Two electrons in a triple well, in one dimension

Two electrons (ħ = m = 1) move in the continuum on the whole line, in the potential v(x) = −4 exp(−(x + 2)²) − 3.5 exp(−x²) − 4 exp(−(x − 2)²). They have the softened Coulomb repulsion w(r) = 1/√(r² + 0.0625). E is the lowest singlet, and E′ the lowest triplet.

Bounds, including those on v, orbital energies and Onsager's cost, are rounded outwards (lower ones down, upper ones up). Gaps come from the printed numbers.

Cutting the line at ±6 with Neumann conditions can only lower E, and v ≥ −0.001 outside. With one or two electrons out there, their repulsion dropped and the rest bounded as below, the energy is at least −3.224 − 0.001 = −3.225 or −2 × 0.001 = −0.002. So a lower bound for |x| < 6 holds on the whole line, up to −3.225.

Inside the cuts, orbitals 1 to 3 have energies of at least −3.224, −3.028, −2.491. Dropping w gives E ≥ −2 × 3.224 = −6.448.

Onsager: w is positive definite, so the two electrons with countercharges 0.4, 0.5 and 0.4 at −2, 0 and 2 have energy ≥ 0, self-terms included. In place of their repulsion, v gains 0.4w(|x + 2|) + 0.5w(|x|) + 0.4w(|x − 2|), at a cost of ½(2 + 0.4² + 0.5² + 0.4²)w(0) + 0.4w(2) + 0.16w(4) ≤ 5.379. The new levels inside the cuts give E ≥ −2 × 1.853 − 5.379 = −9.085, worse than dropping w.

A preliminary trial state gives E ≤ −5.9. Bazley's inequality w ≥ P[P(w + c)⁻¹P]⁻¹P − c holds for any projection P and shift c > 0. If P keeps the orbital products with energy under the cutoff −5.9 + c, all others stay at or above −5.9, and a finite matrix gives the bound. For the orbitals (1,1) alone, ⟨w⟩ ≈ 1.082 would become 1/1.277 − 0.15 ≈ 0.633 at c = 0.15. The cutoff −5.75 keeps (1,1), (1,2) and (2,2), where 1/(w + 0.15) ≈ [[1.277, 0, −0.585], [0, 0.846, 0], [−0.585, 0, 1.469]]. From unrounded entries and orbital energies, H becomes [[−5.640, 0, 0.381], [0, −5.219, 0], [0.381, 0, −5.373]], which gives −5.911. The best trial state's main configurations in the first eight orbitals have these uncertified weights.
orbitals | energy | in that matrix's lowest state | in the best trial state
(1,1) | −2 × 3.224 = −6.448 | 0.6655 | 0.5940
(2,2) | −2 × 3.028 = −6.056 | 0.3345 | 0.3384
(1,3) | −3.224 − 2.491 = −5.715 | left out | 0.0663
(3,3) | −2 × 2.491 = −4.982 | left out | 0.0010
all others | – | under 0.0005 | 0.0003

Rayleigh–Ritz with walls at ±6 gives upper bounds, and gaps are relative to w's effect, 0.545.
c | cutoff | Neumann states | lower | upper | gap | time
0.15 | −5.75 | 3 | −5.92 | −5.77 | 28% | 80 ms
2 | −3.9 | 9 | −5.9035 | −5.9018 | 0.31% | 80 ms
5 | −0.9 | 35 | −5.90288 | −5.90243 | 0.083% | 90 ms
10 | 4.1 | 97 | −5.90274 | −5.90260 | 0.026% | 0.11 s
30 | 24.1 | 338 | −5.902689 | −5.902674 | 0.0028% | 0.31 s
Neumann cuts at ±3 give −6.141 inside and −4.765 outside, and walls there give −5.711. Neumann cuts at ±4 give −5.906 inside and −3.299 outside, and walls there give −5.900. Altogether −5.902689 ≤ E ≤ −5.902674.

The same method encloses the other state.
state | bound without w (inside the cuts) | main orbitals and weight | lower | upper | minus E
lowest triplet | −6.252 | (1,2), 97% | −5.8905408 | −5.8905360 | [0.0121332, 0.0121530]

Other repulsions give:
w | E | E′ − E
0.1/√(r² + 0.0625) | [−6.35079, −6.35078] | [0.13820, 0.13822]
0.25/√(r² + 0.0625) | [−6.23877, −6.23875] | [0.08324, 0.08327]
0.5/√(r² + 0.0625) | [−6.10350, −6.10347] | [0.03963, 0.03968]
1.5/√(r² + 0.0625) | [−5.73157, −5.73155] | [0.00463, 0.00466]